Lehmann's bounds on two ¹A₁′ levels of He₄⁶⁺ (centred triangle, R = 0.8 bohr)

Two electrons move in the continuum around fixed nuclei: He(2), He(3) and He(4) form an equilateral triangle, at a distance R from He(1) at its centre, where R = 0.8. In atomic units Ĥ = h₁ + h₂ + 1/r₁₂, with h = −∇²/2 − 2/r_He(1) − 2/r_He(2) − 2/r_He(3) − 2/r_He(4). Energies omit the nuclear repulsion, 3·4/0.8 + 3·4/1.386 ≈ 23.66. The point group is D3h, with He(1) at (0, 0, 0), He(2) at (0.80, 0, 0), He(3) at (−0.40, 0.69, 0) and He(4) at (−0.40, −0.69, 0). In the sector ¹A₁′ (totally symmetric), the levels are E₀ ≤ E₁ ≤ …, with each multiplet counted once. Enclose the lowest few together.

Energy bounds are rounded outwards (lower ones and ρ down, upper ones up), and certified gaps are rounded up. The height above E₀ and its percentage come from the printed bounds.

The states of h below −2.35 are counted by the eigenvalues above 1 of its Birman–Schwinger kernel. Expanding that in 1540 Sturmians, with a bound on the rest, shows that eigenvalue number 15 is at most 0.954, so there are only 14: 4×a₁′ + 3×e′ + 2×a₂″ + e″. Gaussian orbitals |i⟩ approximate those, and 2×e′ + 2×a₁′ + e″ + a₂″ more, marked °, allow for correlation. Bounds on their residuals prove h ≥ Σ eᵢ|i⟩⟨i| − 2.35(1 − P), where P projects on all 23. These are the main ones used below, with their radius about the centre of charge, their mean inverse distance from each kind of centre (which shows where they sit) and their e:

orbital | √⟨r²⟩ | ⟨1/r_He(1)⟩ | ⟨1/r_He(2)⟩ | e
1a₁′ | 0.661 | 2.34 | 1.29 | −9.286
1e′ | 0.981 | 1.23 | 1.34 | −6.493
2a₁′ | 1.31 | 1.47 | 0.97 | −4.562
2e′ | 1.4 | 0.85 | 0.87 | −3.685
3a₁′ | 1.6 | 0.76 | 0.76 | −3.274
4a₁′ | 2.4 | 0.69 | 0.56 | −2.466
5a₁′° | 1.5 | 1.29 | 1.09 | −1.740

Without repulsion a configuration has its bare energy, the sum of its e. A state with an electron outside P is only known to lie above −9.286 − 2.35 = −11.636, a ceiling on every bound from these orbitals. Bazley's projection restores part of the repulsion: by Cauchy–Schwarz, 1/r₁₂ is at least the operator that is (Q r₁₂ Q)⁻¹ on a set Q of configurations and 0 elsewhere, so that replacement lowers every level.

Alone in Q, a configuration is lifted by 1/⟨r₁₂⟩, which is less than its true ⟨1/r₁₂⟩, while the others stay at their bare energies. The lowest few are:

sector | configuration | bare | ⟨r₁₂⟩ | bare + 1/⟨r₁₂⟩ | ⟨1/r₁₂⟩
¹A₁′ | (1a₁′)² | −9.286 − 9.286 = −18.572 | 0.8513 | −17.40 | 1.54
¹A₁′ | 1a₁′ 2a₁′ | −9.286 − 4.562 = −13.848 | 1.304 | −13.08 | 1.19
¹A₁′ | (1e′)² | −6.493 − 6.493 = −12.986 | 1.139 | −12.11 | 1.31
¹A₁′ | 1a₁′ 3a₁′ | −9.286 − 3.274 = −12.560 | 1.624 | −11.94 | 0.763
¹A₁′ | 1a₁′ 4a₁′ | −9.286 − 2.466 = −11.752 | 2.343 | −11.33 | 0.603
¹A₁′ | 1a₁′ 5a₁′° | −9.286 − 1.740 = −11.026 | 1.409 | −10.32 | 1.06
¹A₁′ | 1e′ 2e′ | −6.493 − 3.685 = −10.178 | 1.533 | −9.53 | 0.893

That projection supplies a ρ ≤ Eₙ. Take the lowest n Ritz functions ψ of K correlated Gaussians, with upper bounds λ and residuals r = (Ĥ − λ)ψ. If their matrix of (Ĥ − x)(Ĥ − ρ) has k negative eigenvalues, then at least k levels lie between x and ρ, so Eₙ₋ₖ > x. That is Lehmann's bound. Even with half its kinetic energy, h is certified to stay above −11.9. So with T the electrons' kinetic energy and any s > 0, Ĥ + c ≥ (T + s)/2 for c = 23.8 + s/2. Dividing the product by Ĥ + c gives a weighted bound, in which (ρ + c)μ takes the place of ‖r‖² when x is near λ, for a certified μ ≥ 2⟨r|(T + s)⁻¹|r⟩. For comparison, "one by one" estimates the gap from applying that to single functions from the top down, each taking as its ρ the better of the result for the level above and Bazley's bound on it.

¹A₁′ has 6·7/2 (a₁′⊗a₁′) + 5·6/2 (e′⊗e′) + 3·4/2 (a₂″⊗a₂″) + 2·3/2 (e″⊗e″) = 45 configurations. With Q made from the lowest orbitals:

orbitals | size of Q | E₀ ≥ | E₁ ≥ | E₂ ≥
1 | 1 | −17.398 | −13.848 | −12.986
3 | 2 | −17.354 | −13.848 | −12.560
4 | 3 | −17.347 | −13.848 | −12.560
5 | 5 | −17.290 | −13.001 | −12.560
8 | 10 | −17.288 | −12.998 | −12.017
14 | 20 | −17.268 | −12.954 | −12.006
19 | 31 | −17.253 | −12.946 | −11.981
23 | 45 | −17.199 | −12.852 | −11.967

Take n = 2, ρ = −11.967, s = 5 and c = 26.3. In brackets is each Ritz value's gap to its weighted lower bound, with both rounded outwards:

K | λ₀ | λ₁ | seconds
8 | −17.073 (0.328) | −12.681 (2.611) | 0.3
16 | −17.111 (0.106) | −12.757 (0.694) | 0.7
32 | −17.125 (0.019) | −12.772 (0.155) | 1.9
64 | −17.1274 (0.0023) | −12.776 (0.020) | 7.1
128 | −17.12767 (0.00026) | −12.7767 (0.0026) | 26
256 | −17.127698 (0.000037) | −12.77681 (0.00043) | 110

At K = 256, the certified gaps compare with the estimates from the matrix's diagonal alone:

level | ‖r‖²/(ρ − λ) | unweighted gap | μ(ρ + c)/(ρ − λ) | weighted gap | one by one
E₀ | 0.271/5.160698 ≈ 0.053 | 0.053 | 1.28×10⁻⁵·14.333/5.160698 ≈ 3.6×10⁻⁵ | 0.000037 | 4.0×10⁻⁵
E₁ | 0.237/0.80981 ≈ 0.29 | 0.30 | 2.36×10⁻⁵·14.333/0.80981 ≈ 0.00042 | 0.00043 | 0.00042

level | leading configurations (uncertified) | best enclosure | height above E₀
E₀ | (1a₁′)² 98% | [−17.127735, −17.127698] | —
E₁ | 1a₁′ 2a₁′ 92% | [−12.77724, −12.77681] | [4.350458, 4.350925] (±0.0054%)